First hole band in a continuum model of twisted bilayer MoTe₂ at 2°

Take a moiré period of 10.1 nm and a mass of 0.6 mₑ, rounded so that a wave p = (h, j), in reciprocal vectors 60° apart, costs 33|p|² = 33(h² + hj + j²) meV. Summing over g = (1, 0), (−1, 1), (0, −1), and with illustrative couplings, one valley's holes see −22 Σ cos(g·r + 90°) in layer 1 and −22 Σ cos(g·r − 90°) in layer 2. Tunnelling out of layer 2 multiplies by −6 Σ exp(iq·r), over q = (−1/3, −1/3), (2/3, −1/3), (−1/3, 2/3). Bloch vector k has p = k + G + K in layer 1 and k + G − K in layer 2, with K = (1/3, 1/3). G is any reciprocal vector. With bands E₁(k) ≤ E₂(k) ≤ …, bound the first one's width W and the gap Δ = min E₂ − max E₁, and test whether the band is topological.

Bounds not marked as approximate are rounded outwards (lower ones down, upper ones up), scaled squared distances up and margins down. Percentages and bounds on W and Δ come from the printed numbers.

The potential is at least −57.2 and the tunnelling at most 18 in norm, so H ≥ 33|p|² − 75.2. Using that on the waves beyond a cutoff, in the Schur complement, gives a lower matrix to set against Ritz's. At Γ and ±K, combine each wave with its turns by 120°, which takes (1, 0) to (−1, 1), and by 240°, weighted by 1, ωᵐ and ω²ᵐ, with ω = exp(2πi/3). H conserves this rotation index m, and the waves with |p|² ≤ 1/3 give these small matrices:

k | m | layer: diagonal entry | size of coupling | lowest level ≤ | with more waves
Γ | 0 | 1: 11 − 22 cos 90° = 11; 2: 11 − 22 cos 90° = 11 | 12 | −1.000 | [−4.111, −4.110]
Γ | 1 | 1: 11 − 22 cos 210° ≈ 30.053; 2: 11 − 22 cos 210° ≈ 30.053 | 6 | 24.053 | [5.015, 5.016]
Γ | 2 | 1: 11 − 22 cos 330° ≈ −8.0526; 2: 11 − 22 cos 330° ≈ −8.0526 | 6 | −14.052 | [−20.397, −20.396]
K | 0 | 1: 11 − 22 cos 90° = 11; 2: 0 | 6√3 | −6.257 | [−20.664, −20.663]
K | 1 | 1: 11 − 22 cos 330° ≈ −8.0526 | – | −8.052 | [−18.819, −18.818]
K | 2 | 1: 11 − 22 cos 210° ≈ 30.053 | – | 30.053 | [7.941, 7.942]

Inversion with the layers swapped gives −K the levels of K, with the same m. In the whole zone |k| ≤ 1/√3, and one lower matrix serves for all levels below −16 if the omitted waves lie higher:

waves | omitted waves at least | upper − lower for E₁ and E₂ at the corners
24 | 33(√(13/3) − 1/√3)² − 75.2 ≈ −1 | up to about 8.8
42 | 33(√(19/3) − 1/√3)² − 75.2 ≈ 49 | up to about 0.33
72 | 33(√(31/3) − 1/√3)² − 75.2 ≈ 154 | up to about 0.0055
108 | 33(√(49/3) − 1/√3)² − 75.2 ≈ 321 | up to about 2.7×10⁻⁵

The symmetry k → −k, the rotations and a mirror with complex conjugation leave 1/12 of the zone, a triangle with corners Γ = (0, 0), M = (1/2, 0) and K = (1/3, 1/3). Cut it into cells, and let μ ≤ E₁ be the lower matrix's least eigenvalue. For any point c, μ − 33|k − c|² is concave in k, so its least value at the corners bounds the whole cell. With rounded entries, four triangles give E₁ ≥ −21.352:

corners | μ there | c | 33 × squared distance to c | least difference
Γ, (1/4, 0), (1/6, 1/6) | −20.397, −20.557, −20.588 | (0.09, 0.09) | 0.802, 0.637, 0.582 | −21.199
(1/6, 1/6), (1/3, 1/12), K | −20.588, −20.602, −20.664 | (0.25, 0.25) | 0.688, 0.688, 0.688 | −21.352
(1/4, 0), M, (1/6, 1/6) | −20.557, −20.578, −20.588 | (0.33, 0.08) | 0.634, 0.717, 0.662 | −21.295
(1/3, 1/12), M, K | −20.602, −20.578, −20.664 | (0.41, 0.17) | 0.662, 0.717, 0.662 | −21.326

From above, freeze each cell's lowest state at its centre. Its energy is convex in k, so the corners prove E₁ ≤ −19.618:

corners | frozen state's energy there
Γ, (1/4, 0), (1/12, 1/12) | −19.817, −20.019, −20.387
(1/12, 1/12), (1/4, 0), (1/6, 1/6) | −20.244, −20.318, −20.361
(1/6, 1/6), M, K | −19.710, −19.652, −19.764
(1/4, 0), M, (1/6, 1/6) | −20.266, −19.618, −20.062

E₂ is bounded from below like E₁, after adding to the lower matrix a large multiple of the projector on the centre's lowest state, which has rank one. Conversely, E₁ ≤ −20.66307 at K, E₁ ≥ −20.39635 at Γ and E₂ ≤ −18.81862 at K, so Δ ≤ 1.57773 and W ≥ 0.26672. The slack is the distance to that, as a share of it. Now bisect the worst cell repeatedly, each half keeping its parent's bound if that is better. Here the corner values and distances aren't rounded.

triangles, at most | min E₁ ≥ | max E₁ ≤ | min E₂ ≥ | W ≤ | slack | time
4 | −21.314 | −19.618 | −19.713 | 1.696 | 536% | 0.3 s
16 | −20.812 | −20.320 | −18.905 | 0.492 | 84% | 1.2 s
64 | −20.676 | −20.396 | −18.819 | 0.280 | 5.0% | 4.8 s
256 | −20.66308 | −20.39627 | −18.81875 | 0.26681 | 0.034% | 11 s

So 0.26672 ≤ W ≤ 0.26681 and 1.57752 ≤ Δ ≤ 1.57773 meV. The band is isolated, with Δ/W ≥ 5.9, and has m = 2, 0 and 0 at Γ, K and −K. Up to sign, their sum is the Chern number modulo 3, so it isn't zero.

As the tunnelling varies from its 6 meV, these are the lowest state's m and the least margin by which it lies below the next:

tunnelling | Γ | K | −K
2 | 2, by 1.1 | 0, by 1.1 | 0, by 1.1
5 | 2, by 2.7 | 0, by 1.6 | 0, by 1.6
12 | 2, by 6.7 | 0, by 4.7 | 0, by 4.7
30 | 0, by 17 | 0, by 24 | 0, by 24

So bands 1 and 2 touch at Γ between 12 and 30.